Casimir bounds for a Heisenberg magnet on a tree of five sites

Site i has spin sᵢ and spin vector Sᵢ (ħ = 1). Enclose the lowest eigenvalue E₀ of
  (a) H = 2S₁·S₂ + 2S₂·S₃ + 3S₂·S₄ + 2S₄·S₅, with all spins 1
  (b) H = S₁·S₂ + S₂·S₃ + S₂·S₄ + S₄·S₅, with all spins 1/2
  (c) H = S₁·S₂ + S₂·S₃ + 2S₂·S₄ + 2S₄·S₅, with all spins 1/2
  (d) H = S₁·S₂ + S₂·S₃ + S₂·S₄ + S₄·S₅, with all spins 1

Bounds are rounded outwards (lower ones down, upper ones up). Percentages come from the rounded numbers as printed.

(a) Giving each term its own lowest eigenvalue, E₀ ≥ −18. Larger blocks can do better, and the addition of angular momenta solves some of them.

If the spins of two groups of sites add up to p ≥ q, the scalar product of their spin vectors is at least −q(p + 1). Allowing stars (a site with some of its neighbours), write H as the sum of the left sides in
  S₄·S₅ ≥ −1·2 = −2
  2S₂·(S₁ + S₃ + S₄) ≥ −2·1·4 = −8
  S₄·(S₂ + S₅) ≥ −1·3 = −3
The shared terms add up: 1 + 1 = 2 for S₄·S₅; 2 + 1 = 3 for S₂·S₄. So E₀ ≥ −13.

For an upper bound, take the state with
  S₂ + S₅ (spin 2) and S₁ + S₃ + S₄ (spin 3) coupled to spin 1 up, with scalar product −8 and ⟨S₁ᶻ⟩ = ⟨S₃ᶻ⟩ = ⟨S₄ᶻ⟩ = 2/3, ⟨S₂ᶻ⟩ = ⟨S₅ᶻ⟩ = −1/2
In a group of sites at its largest spin p, Sᵢ acts as sᵢ/p times the group's spin, and an inner bond gives sᵢsⱼ. The moments follow from a rule: if spins p and q are coupled to total spin S with Sᶻ = S, the first has the mean z component [S(S+1) + p(p+1) − q(q+1)]/(2S + 2). This gives ⟨H⟩ = 2·(−4/3) + 2·(−4/3) + 3·(−4/3) + 2·(−4/3) = −12.

Hence −13 ≤ E₀ ≤ −12, a gap of 8.3% of the trial energy's depth below the spectrum's mean (at 0). Numerically (uncertified) E₀ ≈ −12.3782, so the lower bound has 62% of the slack.

(b) Term by term, E₀ ≥ −3.

Allowing stars, write H as the sum of the left sides in
  S₄·S₅ ≥ −(1/2)·(3/2) = −3/4
  S₂·(S₁ + S₃ + S₄) ≥ −(1/2)·(5/2) = −5/4
So E₀ ≥ −2.

For an upper bound, take −2a + 2b + c, where a = (1,2)(4,5), b = (2,3)(4,5), c = (1,5)(2,4) are products of singlets (↑↓ − ↓↑)/√2, with the free spin up. Between two of them, Sᵢ·Sⱼ is −3/4 or 3/4 times the overlap if their bonds link i to j in an odd or even number of steps, and otherwise 0. So
  ⟨a|H|a⟩ = (3/4)(−1 − 1) = −3/2
  ⟨a|b⟩ = −1/2, ⟨a|H|b⟩ = (−3/8)(−1 − 1 − 1) = 9/8
  ⟨a|c⟩ = −1/2, ⟨a|H|c⟩ = (−3/8)(−1 − 1 − 1) = 9/8
  ⟨b|H|b⟩ = (3/4)(−1 − 1) = −3/2
  ⟨b|c⟩ = 1/4, ⟨b|H|c⟩ = (3/16)(−1 − 1 − 1 − 1) = −3/4
  ⟨c|H|c⟩ = (3/4)(−1) = −3/4
and ⟨H⟩ = [4·(−3/2) − 8·(9/8) − 4·(9/8) + 4·(−3/2) + 4·(−3/4) − 3/4]/[4 − 8·(−1/2) − 4·(−1/2) + 4 + 4·(1/4) + 1] = −117/64 ≤ −1.8281.

Hence −2 ≤ E₀ ≤ −1.8281, a gap of 9.4% of the trial energy's depth below the spectrum's mean (at 0). Numerically E₀ ≈ −1.8546, so the lower bound has 85% of the slack.

(c) Term by term, E₀ ≥ −9/2.

Allowing stars, write H as the sum of the left sides in
  S₄·S₅ ≥ −3/4
  S₂·(S₁ + S₃ + S₄) ≥ −5/4
  S₄·(S₂ + S₅) ≥ −(1/2)·2 = −1
Here 1 + 1 = 2 for S₄·S₅, S₂·S₄. So E₀ ≥ −3.

For an upper bound, take 2a − 2b − 2c + d, where a = (1,2)(4,5), b = (1,5)(2,4), c = (2,3)(4,5), d = (1,3)(2,4). So
  ⟨a|H|a⟩ = (3/4)(−1 − 2) = −9/4
  ⟨a|b⟩ = −1/2, ⟨a|H|b⟩ = (−3/8)(−1 − 2 − 2) = 15/8
  ⟨a|c⟩ = −1/2, ⟨a|H|c⟩ = (−3/8)(−1 − 1 − 2) = 3/2
  ⟨a|d⟩ = −1/4, ⟨a|H|d⟩ = (−3/16)(−1 + 1 − 2 − 2) = 3/4
  ⟨b|H|b⟩ = (3/4)(−2) = −3/2
  ⟨b|c⟩ = 1/4, ⟨b|H|c⟩ = (3/16)(−1 − 1 − 2 − 2) = −9/8
  ⟨b|d⟩ = 1/2, ⟨b|H|d⟩ = (3/8)(−2) = −3/4
  ⟨c|H|c⟩ = (3/4)(−1 − 2) = −9/4
  ⟨c|d⟩ = −1/4, ⟨c|H|d⟩ = (−3/16)(1 − 1 − 2 − 2) = 3/4
  ⟨d|H|d⟩ = (3/4)(−2) = −3/2
and ⟨H⟩ = [4·(−9/4) − 8·(15/8) − 8·(3/2) + 4·(3/4) + 4·(−3/2) + 8·(−9/8) − 4·(−3/4) + 4·(−9/4) − 4·(3/4) − 3/2]/[4 − 8·(−1/2) − 8·(−1/2) + 4·(−1/4) + 4 + 8·(1/4) − 4·(1/2) + 4 − 4·(−1/4) + 1] = −39/14 ≤ −2.7857.

Hence −3 ≤ E₀ ≤ −2.7857, a gap of 7.7% of the trial energy's depth below the spectrum's mean (at 0). Numerically E₀ ≈ −2.7939, so the lower bound has 96% of the slack.

(d) Term by term, E₀ ≥ −8.

Allowing stars, write H as the sum of the left sides in
  S₄·S₅ ≥ −2
  S₂·(S₁ + S₃ + S₄) ≥ −1·4 = −4
So E₀ ≥ −6.

For an upper bound, take the state with
  S₁ + S₃ + S₄ (spin 3) and S₂ + S₅ (spin 2) coupled to spin 1 up, with scalar product −8 and ⟨S₁ᶻ⟩ = ⟨S₃ᶻ⟩ = ⟨S₄ᶻ⟩ = 2/3, ⟨S₂ᶻ⟩ = ⟨S₅ᶻ⟩ = −1/2
This gives ⟨H⟩ = −4/3 − 4/3 − 4/3 − 4/3 = −16/3 ≤ −5.3333.

Hence −6 ≤ E₀ ≤ −5.3333, a gap of 13% of the trial energy's depth below the spectrum's mean (at 0). Numerically E₀ ≈ −5.6018, so the lower bound has 60% of the slack.